Delsarte–Yudin and Cohn–Woo three-point bounds for 12 axes on ℝP² with the Gaussian core exp(−6r²)

N = 12 undirected axes in ℝ³ act as classical particles. Two at an angle θ have the distance r = sin θ. The energy E sums exp(−6r²) over all 66 pairs, and E₀ is its minimum.

Bounds are rounded outwards (lower ones down, upper ones up). The percentages that pairs and triples leave or close come from the printed bounds, and shares of the slack are rounded so that they add up.

With t = cos²θ, a pair has f(t) = exp(6t − 6). The zonal polynomials of ℝP² are P₁ = (3t − 1)/2, P₂ = (35t² − 30t + 3)/8, P₃ = (231t³ − 315t² + 105t − 5)/16, P₄ = (6435t⁴ − 12012t³ + 6930t² − 1260t + 35)/128, … By the addition theorem, each structure factor S_k = 1 + (1/6) Σ_pairs P_k(t) is a sum of squares. For h = Σ c_k P_k,
E = 72 c₀ − 6 h(1) + Σ_pairs (f − h) + 6 Σ_(k≥1) c_k S_k,
so E₀ ≥ 72 c₀ − 6 h(1) if h ≤ f and c₁, c₂, … ≥ 0.

Where should h touch f? The uniform moments are ⟨t^j⟩ = 1/3, 1/5, 1/7, 1/9, … If S₁ to S_m vanished, a particle's 11 partners would have Σ t^j = 12⟨t^j⟩ − 1 = 3, 7/5, 5/7, 1/3, … up to j = m. Rule m, the Gauss or Radau quadrature for these sums, puts w partners at each root t of a polynomial. As f's derivatives are nonnegative, its Hermite interpolant there is an h ≤ f. Each has c_k ≥ 0, and proves E₀ ≥ 6 Σ w f. The last column is the rule's own 1 + Σ w P_(m+1)(t), which no real configuration can make negative. All entries are calculated from the unrounded t and w.
m | polynomial | t (w) | f(t) | lower bound | S_(m+1)
1 | 11t − 3 | 3/11 (11) | 0.01273 | 0.84 | −2.5
2 | t(15t − 7) | 0 (4.57), 7/15 (6.43) | 0.002479, 0.04076 | 1.640 | −0.88
3 | 35t² − 20t + 1 | 0.055 (5.81), 0.516 (5.19) | 0.003455, 0.05482 | 1.8276 | 1.8
At m = 4, the rule has a root outside (0, 1). Rule 3 has S₅ = 3.0, S₆ = −1.5, S₇ = 1.4, S₈ = 1.1, S₉ = 2.1. Imposing S_k ≥ 0 up to k = 16 gives 1.8456.

For an explicit h of degree 3, round the nodes to 0.05, 0.05, 0.5, 0.5 (doubled where h is tangent). Calculated unrounded and shown to 6 decimals, f's divided differences are
order 0: 0.003346, 0.003346, 0.049787, 0.049787
order 1: 0.020076, 0.103202, 0.298722
order 2: 0.184726, 0.434489
order 3: 0.555029
h = 0.003346 + 0.020076(t − 0.05) + 0.184726(t − 0.05)² + 0.555029(t − 0.05)²(t − 0.5)
= 0.00211 + 0.030742t − 0.148291t² + 0.555029t³
= 0.061989 + 0.200056 P₁ + 0.139101 P₂ + 0.038444 P₃.
Here f − h = (t − 0.05)²(t − 0.5)² f⁽⁴⁾(ξ)/24 ≥ 0, h(1) = 0.43959 and E₀ ≥ 1.825.

Could real particles follow rule 3? Call its shells A, B. The polynomials ℓ_a = Σ ℓ_ak P_k that are 1 on shell a and 0 on the others are 0.3966 − 1.4471 P₁, 0.6034 + 1.4471 P₁. Sums of their products would be uniform averages, so a pair in shell c, at t, would carry 12 Σ ℓ_ak ℓ_bk P_k(t)/n_k − ℓ_a(1)δ_bc − ℓ_b(1)δ_ac triangles with the other sides a and b, where n_k = 1, 5 counts harmonics. The table uses the unrounded t and ℓ.
ab on c | Gram determinant (best signs) | count
AA on A | 0.86 | 1.893
AB on A | 0.453 | 2.917
BB on A | 0.155 | 2.273
AA on B | 0.453 | 3.265
AB on B | 0.155 | 2.545
BB on B | 0.193 | 1.645
The counts aren't all integers.

For three distinct particles x, y, z let u = x·y, v = x·z, p = y·z − uv and q = (1 − u²)(1 − v²). The zonal polynomials of the azimuths about x become Q₀ = 1, Q₁ = p, Q₂ = 2p² − q, Q₃ = 4p³ − 3pq, Q₄ = 8p⁴ − 8p²q + q², Q₅ = 16p⁵ − 20p³q + 5pq², … Averaged over triples, for i, j of the parity of k, M_k[i, j] = 10⟨u^i v^j Q_k⟩ + ⟨u^(i+j) (1 − u²)^k⟩ is positive semidefinite, by the same addition theorem, and the Gram determinant requires q ≥ p². A semidefinite program adds this up to total degree D, and interval arithmetic verifies its bound.
D | moments | nearest shells t (w) with w > 0.06, uncertified | lower bound | seconds
12 | 33 | 0.01 (2.2), 0.05 (1.8), 0.16 (2.1), 0.53 (4.9) | no gain | 0.6
16 | 63 | 0.01 (2.5), 0.1 (3), 0.31 (0.8), 0.51 (3.7), 0.6 (1) | 1.8654 | 0.9
20 | 107 | 0.002 (1.9), 0.04 (2.5), 0.2 (1.8), 0.41 (1.2), 0.55 (3.7) | 1.8750 | 4.0
24 | 168 | 0.02 (3.6), 0.13 (1.7), 0.31 (1.5), 0.54 (4.2) | 1.8799 | 40
At D = 24 the partners aren't all resolved into sharp shells. Each t is a group's mean, and the rms spread about the means is 0.04.

The best of 1000 numerical descents has, numerically, the point group D4h and 3 kinds of site (4 + 4 + 4). Its pairs lie at t = 1×10⁻⁷ (×8), 0.012 (×4), 0.020 (×4), 0.033 (×4), 0.082 (×8), 0.245 (×8), 0.257 (×2), 0.423 (×8), 0.517 (×2), 0.552 (×8), 0.568 (×4), 0.571 (×4), 0.610 (×2), where f = 0.002479, 0.002664, 0.002790, 0.003020, 0.004066, 0.01077, 0.01158, 0.03145, 0.05526, 0.06782, 0.07473, 0.07630, 0.09638 (at the unrounded t). Its verified energy gives 1.8799 ≤ E₀ ≤ 1.8971. Pairs alone leave 2.7% of the upper bound. Triples close 0% of that at D = 12, 38.4% at D = 16, 57.1% at D = 20 and 66.6% at D = 24, leaving 0.91%.

At D = 20 the gain over pairs (uncertified) falls to 55% without M₁, 48% without M₂, 66% without M₃, 71% without M₄ and 84% without M₅. It stays above 95% without any one of q ≥ p² and M₀. These tests don't cover the other constraints. At D = 24, S₁ to S₇ are 0.0013, 0.0026, 0.011, 2.1, 1.6, 0.42, 0.40 in the relaxed optimum and 3.2×10⁻⁵, 0.0099, 0.022, 2.2, 1.4, 0.69, 0.36 in the trial. On the trial, the certificate's slack comes from M₄ (25%), M₆ (17%), penalized triangles (14%), M₃ (12%), M₅ (11%), M₂ (7%), M₀ (6%) and smaller terms (8%).